The order of the low levels of two electrons on six charges 5/4 (line, R = 1.5 bohr)

Two electrons move in the continuum around fixed point charges: X(1), X(2), X(3), X(4), X(5) and X(6) lie on a line in that order, with spacing R, where R = 1.5. In atomic units Ĥ = h₁ + h₂ + 1/r₁₂, with h = −∇²/2 − (5/4)/r_X(1) − (5/4)/r_X(2) − (5/4)/r_X(3) − (5/4)/r_X(4) − (5/4)/r_X(5) − (5/4)/r_X(6). Energies omit the Coulomb energy among the centres, 5·(25/16)/1.5 + 4·(25/16)/3 + 3·(25/16)/4.5 + 2·(25/16)/6 + (25/16)/7.5 = 9.0625. The point group is D∞h, of whose rotations about the z axis only multiples of 45° are used to sort the states. Levels are numbered 1¹Σg⁺, 2¹Σg⁺, … in each sector. How much of their order can be proved?

Bounds are rounded outwards (lower ones down, upper ones up). Gaps come from the printed numbers.

The states of h below −1.29 are counted by the eigenvalues above 1 of its Birman–Schwinger kernel. Expanding that in 2310 Sturmians, with a bound on the rest, shows that eigenvalue number 24 is at most 0.981, so there are only 23: 5×σg + 4×σu + 3×πu + 2×πg + δg + δu. Gaussian orbitals |i⟩ approximate those, and 3×σg + 2×σu + πg + πu more allow for correlation. Bounds on their residuals prove h ≥ Σ eᵢ|i⟩⟨i| − 1.29(1 − P), where P projects on all 32. These are the main ones used below, with their radius about the centre of charge, their mean inverse distance from each kind of centre (which shows where they sit) and their e:

orbital | √⟨r²⟩ | ⟨1/r_X(1)⟩ | ⟨1/r_X(2)⟩ | ⟨1/r_X(3)⟩ | e
1σg | 1.49 | 0.30 | 0.57 | 1.01 | −3.709
1σu | 2.25 | 0.39 | 0.77 | 0.66 | −3.399
2σg | 2.69 | 0.51 | 0.70 | 0.56 | −3.051
2σu | 2.94 | 0.59 | 0.50 | 0.64 | −2.668
1πu | 2.1 | 0.27 | 0.41 | 0.57 | −2.276
3σg | 3.5 | 0.66 | 0.53 | 0.42 | −2.225

Without repulsion a configuration has its bare energy, the sum of its e. A state with an electron outside P is only known to lie above −3.709 − 1.29 = −4.999, a ceiling on every bound from these orbitals. Bazley's projection restores part of the repulsion: by Cauchy–Schwarz, 1/r₁₂ is at least the operator that is (Q r₁₂ Q)⁻¹ on a set Q of configurations and 0 elsewhere, so that replacement lowers every level. Here Q holds all 1024 products, and the true Ĥ in the same space gives upper bounds (59 s). Each gap is relative to the level's distance below the one-electron ion at −3.708.

level | leading configuration (uncertified) | its bare energy | lower | upper | gap
1¹Σg⁺ | (1σg)² 80% | −3.709 − 3.709 = −7.418 | −6.851 | −6.833 | 0.58%
1³Σu⁺ | 1σg 1σu 96% | −3.709 − 3.399 = −7.108 | −6.754 | −6.748 | 0.20%
1¹Σu⁺ | 1σg 1σu 82% | −3.709 − 3.399 = −7.108 | −6.513 | −6.491 | 0.79%
1³Σg⁺ | 1σg 2σg 96% | −3.709 − 3.051 = −6.760 | −6.389 | −6.382 | 0.26%
2¹Σg⁺ | (1σu)² 47% | −3.399 − 3.399 = −6.798 | −6.362 | −6.332 | 1.1%
3¹Σg⁺ | 1σg 2σg 55% | −3.709 − 3.051 = −6.760 | −6.158 | −6.127 | 1.3%
2³Σu⁺ | 1σu 2σg 89% | −3.399 − 3.051 = −6.450 | −6.127 | −6.119 | 0.33%
3³Σu⁺ | 1σg 2σu 91% | −3.709 − 2.668 = −6.377 | −5.989 | −5.979 | 0.44%
2¹Σu⁺ | 1σu 2σg 42% | −3.399 − 3.051 = −6.450 | −5.981 | −5.946 | 1.6%
3¹Σu⁺ | 1σg 2σu 41% | −3.709 − 2.668 = −6.377 | −5.773 | −5.733 | 2.0%
4¹Σg⁺ | (2σg)² 50% | −3.051 − 3.051 = −6.102 | −5.742 | −5.714 | 1.4%
2³Σg⁺ | 1σu 2σu 89% | −3.399 − 2.668 = −6.067 | −5.717 | −5.705 | 0.60%
3³Σg⁺ | 1σg 3σg 91% | −3.709 − 2.225 = −5.934 | −5.585 | −5.574 | 0.59%
5¹Σg⁺ | 1σg 3σg 53% | −3.709 − 2.225 = −5.934 | −5.575 | −5.537 | 2.1%
1³Πu | 1σg 1πu 94% | −3.709 − 2.276 = −5.985 | −5.565 | −5.552 | 0.70%
1¹Πu | 1σg 1πu 88% | −3.709 − 2.276 = −5.985 | −5.515 | −5.490 | 1.4%

The same calculation puts every other level at −5.423 or above, so exactly 8·1 + 1·2 + 6·3 + 1·6 = 34 states lie lower, counting each level's spin and spatial degeneracy. The proved order is 1¹Σg⁺ < 1³Σu⁺ < 1¹Σu⁺ < 1³Σg⁺ < 2¹Σg⁺ < {3¹Σg⁺, 2³Σu⁺} < {3³Σu⁺, 2¹Σu⁺} < {3¹Σu⁺, 4¹Σg⁺, 2³Σg⁺} < {3³Σg⁺, 5¹Σg⁺, 1³Πu} < 1¹Πu, with chains of overlapping enclosures in braces. Within braces, 3¹Σu⁺ lies below 2³Σg⁺; 3³Σg⁺ lies below 1³Πu. Repulsion puts 5¹Σg⁺ below 1¹Πu, although 1σg 3σg starts 0.051 above 1σg 1πu.

Separate Temple–Lehmann bounds with correlated Gaussians narrow 1¹Σg⁺ to [−6.836023, −6.835876], 1³Σu⁺ to [−6.7490714, −6.7489908], 1¹Σu⁺ to [−6.494522, −6.494321], 2³Σu⁺ to [−6.1216, −6.1196] and 3³Σu⁺ to [−5.9832, −5.9803]. That sharpens the order to 1¹Σg⁺ < 1³Σu⁺ < 1¹Σu⁺ < 1³Σg⁺ < 2¹Σg⁺ < 3¹Σg⁺ < 2³Σu⁺ < {3³Σu⁺, 2¹Σu⁺} < {3¹Σu⁺, 4¹Σg⁺, 2³Σg⁺} < {3³Σg⁺, 5¹Σg⁺, 1³Πu} < 1¹Πu. Within braces, 3¹Σu⁺ lies below 2³Σg⁺; 3³Σg⁺ lies below 1³Πu.

Where one configuration makes up at least half of both a triplet and a singlet of the same symmetry, the best of these enclosures test Hund's rule. The means are those of the pure configuration in each spin:

configuration | levels | ⟨r₁₂⟩ | ⟨1/r₁₂⟩ | singlet − triplet | lower level
1σg 1σu | 1³Σu⁺, 1¹Σu⁺ | 3.04, 1.81 | 0.385, 0.758 | [0.2544688, 0.2547504] | triplet
1σg 2σg | 1³Σg⁺, 3¹Σg⁺ | 2.90, 2.64 | 0.402, 0.612 | [0.224, 0.262] | triplet
1σg 3σg | 3³Σg⁺, 5¹Σg⁺ | 3.45, 3.40 | 0.366, 0.446 | [−0.001, 0.048] | undecided
1σg 1πu | 1³Πu, 1¹Πu | 2.52, 2.26 | 0.467, 0.578 | [0.037, 0.075] | triplet